Antiferromagnetic spin-1 bosons on the ABB chain at filling 1

Each site of the infinite ABB chain (the pattern A, B, B repeats) holds any number of spin-1 bosons, with Cartesian components a, b, c, total number n and total spin S. An A site (1/3 of all) has 2 AB bonds, and a B site has 1 AB bond and 1 BB bond.
H = −Σ_AB K_ij − Σ_BB K_ij + Σ u_i, with K_ij = a_i†a_j + b_i†b_j + c_i†c_j + h.c. and u = (5/2)n(n − 1) + ½(S² − 2n), to which B sites add −n.
Bound e, the lowest energy per site at mean density ⟨n⟩ = 1.

Bounds and percentage ranges are rounded outwards (lower ends down, upper ends up). Gaps and other percentages come from the printed numbers.

Anderson's bound writes H as a sum of overlapping cluster Hamiltonians h, each at least its lowest level. Single bonds need no chemical potential here. Each h conserves N = Σ n, so small N can be diagonalized (levels at or near the minimum are rounded down, to certified floors). For the tail of large N, h is bounded by a sum of one-site floors, since ±K_ij ≤ n_i + n_j, and S² ≥ 0 gives u ≥ −(7/2)n + (5/2)n² before the shift on B.
An AB bond, from A to B, has h = −K₁₂ + ½u₁ + ½u₂. For N = 0…4 the lowest levels are 0, −1.281, −1.9143, −1.195, 0.226. For whole n the floor is 1.25n² − 2.75n ≥ 3n − 6.5 on A and 1.25n² − 3.25n ≥ 3n − 7.5 on B, so h ≥ 3N − 14, which is at least 1 from N = 5 on.
A BB bond has h = −K₁₂ + ½(u₁ + u₂). For N = 0…4 the lowest levels are 0, −1.5, −2.3861, −1.915, −0.757. For whole n the floor is 1.25n² − 3.25n ≥ 3n − 7.5 on each end, so h ≥ 3N − 15, which is at least 0 from N = 5 on.
So e ≥ 2/3 × (−1.9143) + 1/3 × (−2.3861) ≥ −2.072.

Trial states bound e from above. The best Gutzwiller product of one-site states that was found has probabilities P(0), P(1), … ≈ 0.267, 0.611, 0.117, 0.005, <0.001, … with a condensate amplitude of 0.81 on A, and 0.148, 0.643, 0.199, 0.010, <0.001, … with a condensate amplitude of 0.86 on B. From its unrounded amplitudes, on-site energy 0.1024 and hopping −1.431 give e ≤ −1.328. Products of clusters of 2 sites, holding 1/2 of the AB bonds and 1/2 of the BB bonds, give −1.405. Matrix-product states of bond dimension 2, 4 and 8 give −1.458, −1.510 and −1.543.

In the table, a cluster's bonds first have equal weights within a class, each with its share of its ends. Then each u, n and bond gets its own weight. The chemical potential is optimized for every entry. Sectors up to the listed N (lower for a row's smaller clusters) are certified one by one, on symmetric states, which hold the lowest level by Perron–Frobenius. A star is all the bonds at one site. Gaps from the reweighted bounds to −1.543 are relative to T = 1.52, the size of the hopping energy in the matrix-product state.
clusters | sites | N ≤ | states in the largest sector | e ≥ (equal) | e ≥ (reweighted) | gap | seconds
bonds | 2, 2 | 11 | 4368 | −2.072 | −2.053 | 34% | 1
stars | 3, 3 | 8 | 12870 | −1.762 | −1.748 | 13% | 2
pairs of adjacent bonds of one class + BB bonds | 3, 2 | 8 | 6582 | −1.849 | −1.845 | 20% | 0.9

Once averaged over the lattice's symmetries, a state has the same ⟨n⟩, ⟨u⟩ and ⟨K⟩ throughout each class, and reweighting exploits that. The optimum of the equally weighted stars has these uncertified averages:
part | averages | its best share of the class's u or K
α: 1 A site of degree 2 | ⟨n⟩ = 0.87, ⟨u⟩ = 0.45 | 0.71
β: 2 B sites of degree 1 | ⟨n⟩ = 1.06, ⟨u⟩ = −0.43 | 0.18
2 AB bonds α–β | ⟨K⟩ = 1.61 | 0.54
γ: 1 B site of degree 2 | ⟨n⟩ = 1.07, ⟨u⟩ = −0.27 | 0.60
δ: 1 A site of degree 1 | ⟨n⟩ = 0.87, ⟨u⟩ = 0.30 | 0.29
ε: 1 B site of degree 1 | ⟨n⟩ = 1.06, ⟨u⟩ = −0.37 | 0.22
1 AB bond γ–δ | ⟨K⟩ = 1.52 | 0.46
1 BB bond γ–ε | ⟨K⟩ = 1.83 | 1.00
After reweighting, ⟨u⟩ = 0.40 on A sites, ⟨u⟩ = −0.32 on B sites, ⟨K⟩ = 1.62 on AB bonds and ⟨K⟩ = 1.75 on BB bonds. Leaving the weights of n, of u or of the bonds unoptimized gives −1.750, −1.761 or −1.750. With all weights free, also making equivalent sites agree on every P(n) up to n = 4 gives −1.743. Thus −1.743 ≤ e ≤ −1.543, and the Gutzwiller bound is too high by 14% to 28% of T.

With the hopping scaled by s, using reweighted pairs of adjacent bonds of one class + BB bonds:
s | e ≥ | Gutzwiller e ≤
1/4 | −0.774 | −0.666
1/2 | −1.053 | −0.743
3/4 | −1.427 | −0.996
5/4 | −2.288 | −1.704
3/2 | −2.744 | −2.108
2 | −3.679 | −2.967
As e is concave in s, the true hopping energy at s = 1 is at least (−3.679 + 1.543)/1 = −2.136 and at most (−1.543 + 0.774)/0.75 < −1.025.